Bounds from the relative motion of a pair: 6 electrons (4 up, 2 down) in a 3D trap at coupling 1

In the 3D continuum and in oscillator units, 6 electrons (4 up, 2 down) have H = Σ (pᵢ² + rᵢ²)/2 + Σ 1/rᵢⱼ, with 15 pairs. Bound the lowest energy E.

Final and intermediate bounds are rounded outwards (lower ones down, upper ones up), with their coefficients rounded in the safe direction. Gaps come from the printed bounds.

1. Hall and Post's identity. Σ pᵢ² = ((Σ pᵢ)² + Σ (pᵢ − pⱼ)²)/6, and the same holds for positions. So H is the centre of mass, at 3/2, plus 1/3 of a sum over pairs of h = −∇² + r²/4 + 3/r. Total spin at least 1 makes at least 3·6·4/8 + 1 = 10 of the 15 pairs triplets on average, and those are odd in r. Odd levels lie higher, so that least number is the worst case.

2. The pair. If φu > 0 and Q = r(h − ε)(φu)/φ ≥ 0, then h ≥ ε at that angular momentum, by Barta's inequality. The polynomial u is the series solution of Q = 0, cut off and rounded down.
Even pairs are lowest at ℓ = 0.
ε = 3.29, φ = exp(−0.205r²): Q = −ru″ − (2 − 0.82r²)u′ + (3 − 2.06r + 0.0819r³)u.
Then u = 1 + 1.5r gives Q ≥ 2.44r − 1.86r² + 0.0819r³ + 0.122r⁴ ≥ r(r − 2.042)²(0.58014 + 0.122r), term by term.
Odd pairs are lowest at ℓ = 1.
ε = 3.92, φ = r·exp(−0.235r²): Q = −ru″ − (4 − 0.94r²)u′ + (3 − 1.57r + 0.0291r³)u.
Then u = 1 + 0.75r gives Q ≥ 0.68r − 0.473r² + 0.0291r³ + 0.0218r⁴ ≥ r(r − 2.29)²(0.1289 + 0.0218r), term by term.
Hence E ≥ 3/2 + (5/3)·3.29 + (10/3)·3.92 = 20.05.

3. A trial state. Fill the unit oscillator's orbitals, labelled by Cartesian quanta: (0,0,0) (1,0,0) (0,1,0) (0,0,1) for spin up; (0,0,0) (0,1,0) for spin down. The pair distribution follows from the form factors ⟨a|e^(ik·r)|b⟩, quoted without e^(−x/2), where x = k²/2. Each mode contributes the Laguerre polynomial Lₙ(y) on the diagonal, and the squared modulus (m!/n!)y^(n−m)[Lₘ^(n−m)(y)]² between m < n quanta, with y half the square of that component of k. The squared form factors between different orbitals average to x/3 for (0,0,0)(1,0,0), (0,0,0)(0,1,0), (0,0,0)(0,0,1); x²/15 for (1,0,0)(0,1,0), (1,0,0)(0,0,1), (0,1,0)(0,0,1).
Averaged over directions, the square of the diagonal form factors' sum is 36 − 16x + 28x²/15.
Exchange removes the sum of all squared moduli, 4 + x² (spin up) and 2 + x²/5 (spin down).
Halving the rest, Σ⟨e^(ik·rᵢⱼ)⟩ = (15 − 8x + x²/3)e^(−x). By Fourier transformation, xʲe^(−x) adds to ⟨rˢ⟩ the Gaussian's value times (−s/2)(1 − s/2)…(j − 1 − s/2).
In Σ⟨1/rᵢⱼ⟩ the powers of x count as 1, 1/2, 3/4 times √(2/π), which gives (15 − 4 + 1/4)·√(2/π) ≤ 8.9763.
No particle can lose a quantum, so the centre of mass is in its ground state, and the relative motion has the oscillator energy 4 + 15/2 = 23/2, half of it kinetic.

4. The upper bound. Stretching only the relative coordinates by t gives ⟨H⟩ ≤ 3/2 + 23/(4t²) + 23t²/4 + 8.9763/t. At t = 1.18, E ≤ 21.243.

Result: 20.05 ≤ E ≤ 21.243. The gap is 14.5% of the trial energy's rise above the free level, 21.243 − 13 = 8.243. The pair's numerical solution, which guided each ε, would raise 20.05 to 20.389 (uncertified).

Second case. 6 electrons (4 up, 2 down) have H = Σ (pᵢ² + rᵢ²)/2 + Σ 1.7/rᵢⱼ, with 15 pairs.

1. Hall and Post's identity. Σ pᵢ² = ((Σ pᵢ)² + Σ (pᵢ − pⱼ)²)/6, and the same holds for positions. So H is the centre of mass, at 3/2, plus 1/3 of a sum over pairs of h = −∇² + r²/4 + 5.1/r. Total spin at least 1 makes at least 3·6·4/8 + 1 = 10 of the 15 pairs triplets on average, and those are odd in r.

2. The pair.
Even pairs are lowest at ℓ = 0.
ε = 4.17, φ = exp(−0.165r²): Q = −ru″ − (2 − 0.66r²)u′ + (5.1 − 3.18r + 0.1411r³)u.
Then u = 1 + 2.5r gives Q ≥ 0.1 + 9.57r − 6.3r² + 0.141r³ + 0.352r⁴ ≥ r(r − 2.32)²(1.774 + 0.352r), term by term.
ε = 4.37, φ = exp(−0.225r²): Q = −ru″ − (2 − 0.9r²)u′ + (5.1 − 3.02r + 0.0475r³)u.
Then u = 1 + 2.5r + 1.6r² gives Q ≥ 0.1 + 0.13r + 2.86r² − 1.91r³ + 0.118r⁴ + 0.076r⁵ ≥ r²(r − 2.423)²(0.48629 + 0.076r), term by term.
Odd pairs are lowest at ℓ = 1.
ε = 4.74, φ = r·exp(−0.21r²): Q = −ru″ − (4 − 0.84r²)u′ + (5.1 − 2.64r + 0.0736r³)u.
Then u = 1 + 1.27r gives Q ≥ 0.02 + 3.837r − 2.286r² + 0.0736r³ + 0.09347r⁴ ≥ r(r − 2.61)²(0.5615 + 0.09347r), term by term.
ε = 4.847, φ = r·exp(−0.245r²): Q = −ru″ − (4 − 0.98r²)u′ + (5.1 − 2.397r + 0.0099r³)u.
Then u = 1 + 1.275r + 0.4105r² gives Q ≥ 0.0005r + 0.28687r² − 0.16949r³ + 0.012622r⁴ + 0.0040639r⁵ ≥ r²(r − 2.835)²(0.035664 + 0.0040639r), term by term.
The first polynomials give E ≥ 3/2 + (5/3)·4.17 + (10/3)·4.74 = 24.25, and the last E ≥ 3/2 + (5/3)·4.37 + (10/3)·4.847 = 24.94.

3. A trial state. As in the last case.

4. The upper bound. Stretching only the relative coordinates by t gives ⟨H⟩ ≤ 3/2 + 23/(4t²) + 23t²/4 + 15.260/t. At t = 1.28, E ≤ 26.353.

Result: 24.94 ≤ E ≤ 26.353. Relative to the trial energy's rise above the free level, 26.353 − 13 = 13.353, the gaps are 15.7% (first polynomial) and 10.6% (last polynomial). The pair's numerical solution would raise 24.94 to 25.089 (uncertified).

Third case. 6 electrons (4 up, 2 down) have H = Σ (pᵢ² + rᵢ²)/2 + Σ 2.3/rᵢⱼ, with 15 pairs.

1. Hall and Post's identity. Σ pᵢ² = ((Σ pᵢ)² + Σ (pᵢ − pⱼ)²)/6, and the same holds for positions. So H is the centre of mass, at 3/2, plus 1/3 of a sum over pairs of h = −∇² + r²/4 + 6.9/r. Total spin at least 1 makes at least 3·6·4/8 + 1 = 10 of the 15 pairs triplets on average, and those are odd in r.

2. The pair.
Even pairs are lowest at ℓ = 0.
ε = 4.8, φ = exp(−0.125r²): Q = −ru″ − (2 − 0.5r²)u′ + (6.9 − 4.05r + 0.1875r³)u.
Then u = 1 + 3.4r gives Q ≥ 0.1 + 19.4r − 12.1r² + 0.187r³ + 0.637r⁴ ≥ r(r − 2.43)²(3.282 + 0.637r), term by term.
ε = 5.10, φ = exp(−0.205r²): Q = −ru″ − (2 − 0.82r²)u′ + (6.9 − 3.87r + 0.0819r³)u.
Then u = 1 + 3.45r + 3.32r² gives Q ≥ 0.015r + 12.38r² − 7.322r³ + 0.2825r⁴ + 0.2719r⁵ ≥ r²(r − 2.670)²(1.7344 + 0.2719r), term by term.
ε = 5.198, φ = exp(−0.24r²): Q = −ru″ − (2 − 0.96r²)u′ + (6.9 − 3.758r + 0.0196r³)u.
Then u = 1 + 3.45r + 3.341r² + 1.116r³ gives Q ≥ 0.001r + 0.0078r² + 1.5792r³ − 0.91223r⁴ + 0.065483r⁵ + 0.021873r⁶ ≥ r³(r − 2.87)²(0.1910 + 0.021873r), term by term.
Odd pairs are lowest at ℓ = 1.
ε = 5.37, φ = r·exp(−0.185r²): Q = −ru″ − (4 − 0.74r²)u′ + (6.9 − 3.52r + 0.1131r³)u.
Then u = 1 + 1.7r gives Q ≥ 0.1 + 8.21r − 4.73r² + 0.113r³ + 0.192r⁴ ≥ r(r − 2.68)²(1.142 + 0.192r), term by term.
ε = 5.52, φ = r·exp(−0.23r²): Q = −ru″ − (4 − 0.92r²)u′ + (6.9 − 3.22r + 0.0384r³)u.
Then u = 1 + 1.72r + 0.864r² gives Q ≥ 0.02 + 0.008r + 2.005r² − 1.154r³ + 0.06604r⁴ + 0.03317r⁵ ≥ r²(r − 2.81)²(0.2524 + 0.03317r), term by term.
The first polynomials give E ≥ 3/2 + (5/3)·4.8 + (10/3)·5.37 = 27.4, and the last E ≥ 3/2 + (5/3)·5.198 + (10/3)·5.52 = 8569/300 ≥ 28.56.

3. A trial state. As in the last case.

4. The upper bound. Stretching only the relative coordinates by t gives ⟨H⟩ ≤ 3/2 + 23/(4t²) + 23t²/4 + 20.646/t. At t = 1.36, E ≤ 30.43.

Result: 28.56 ≤ E ≤ 30.43. Relative to the trial energy's rise above the free level, 30.43 − 13 = 17.43, the gaps are 17.4% (first polynomial) and 10.7% (last polynomial). The pair's numerical solution would raise 28.56 to 28.75 (uncertified).